Glauber dynamics of a lattice gas on the honeycomb lattice

Every site of the honeycomb lattice (each site has 3 neighbours) has a particle (●) or none (○). A configuration's weight has a factor 1/4 per bond with both ends occupied and 3/2 per particle. At rate 1 each site is redrawn given the rest. Bound the generator's least nonzero decay rate Δ, for all large periodic systems whose sides are multiples of 6 cells.

All bounds and ranges are rounded outwards (lower limits down, upper ones up). The percentage width comes from the printed bounds.

Dobrushin's bound. A one-site difference between two coupled copies heals at rate 1. It spreads to a neighbour no faster than its influence, the total variation by which it changes that neighbour's law. So Δ ≥ 1 − Σ influence. Throughout, outside neighbours are treated as independent, even if shared or adjacent, which only adds cases. A site's law, as one neighbour (the partner) changes, with one row for each value of its odds:
other neighbours | odds ●:○ without the partner | P(●) if the partner is ●, ○ | influence
●● | 3:32 | 3/131, 3/35 | 288/4585
●○ | 3:8 | 3/35, 3/11 | 72/385
○○ | 3:2 | 3/11, 3/5 | 18/55
Here 1 − (3·18/55) gives Δ ≥ 1/55.

Pairs. Minus the generator is a sum H of projectors hₓ = 1 − (conditional average over site x), which commute unless adjacent, so H² ≥ H + Σ{h,h′} over bonds. Also {h,h′} ≥ −c(h + h′), with c the two sites' maximal correlation given the rest. The largest distinct values:
their odds without each other | joint weights | c²
3:2, 3:2 | [[9,24], [24,16]] | 432²/(33·40·33·40) = 324/3025
So the largest c equals the largest influence, and this gains nothing on Dobrushin.

The coefficient of h may depend on the other sites, which h leaves alone. An exact check shows {h,h′} + ah + a′h′ ≥ 0 with these a, listed by the site's odds without its partner, for partner ●, ○:
3:32 → 0.26, 0.06; 3:8 → 0.36, 0.17; 3:2 → 0.44, 0.26
Over its bonds, a site's a add up to 3·0.26 = 0.78 amid ●●●; 0.06 + 2·0.36 = 0.78 amid ●●○; 2·0.17 + 0.44 = 0.78 amid ●○○; 3·0.26 = 0.78 amid ○○○. The largest possible sum is 0.78, so Δ ≥ 0.22.

Clusters. A semidefinite program shares the products in H² among the bonds and the connected sets of k sites, so that each set's Σb{h,h′} + Σah is ≥ 0 for every boundary. Then Δ ≥ 1 − Σa, summed over the sets that contain a site.
k | shapes | boundary cases | Δ ≥ (each a constant) | Δ ≥ (each a depends on the neighbours) | unknowns in the latter | seconds
2 | 1 | 6 | 0.0181 | 0.233 | 6 | 0.01
3 | 1 | 18 | 0.129 | 0.256 | 20 | 0.02
4 | 2 | 37 | 0.257 | 0.279 | 36 | 0.1
5 | 2 | 84 | 0.260 | 0.282 | 65 | 2
Without the positive products of non-neighbours, k = 5 gives 0.252.

Upper bound. Δ ≤ ⟨H²⟩/⟨H⟩ for any test function. Take Σεₓuₓ, with u = 1, 0 on ●, ○ and ε alternating in sign. With dₓ = hₓuₓ, the ratio is 1 + 2Σ_bonds Re(ε*ε′)⟨dd′⟩/Σ_sites |ε|²⟨d²⟩. Each average lies between its extremes over all boundary conditions of a surrounding patch:
patch | ⟨d²⟩ | ⟨dd′⟩ | Δ ≤
6 sites (0.01 s) | 0.13 to 0.225 | 0.0271 to 0.0659 | 0.639
10 sites (0.01 s) | 0.136 to 0.2 | 0.0293 to 0.0566 | 0.561
14 sites (0.02 s) | 0.15 to 0.195 | 0.0317 to 0.0457 | 0.513
20 sites (0.3 s) | 0.166 to 0.193 | 0.0355 to 0.0446 | 0.449
Per cell, the last is 1 + (−6·0.0355)/(2·0.193). So 0.282 ≤ Δ ≤ 0.449, a width of 37% of the upper bound.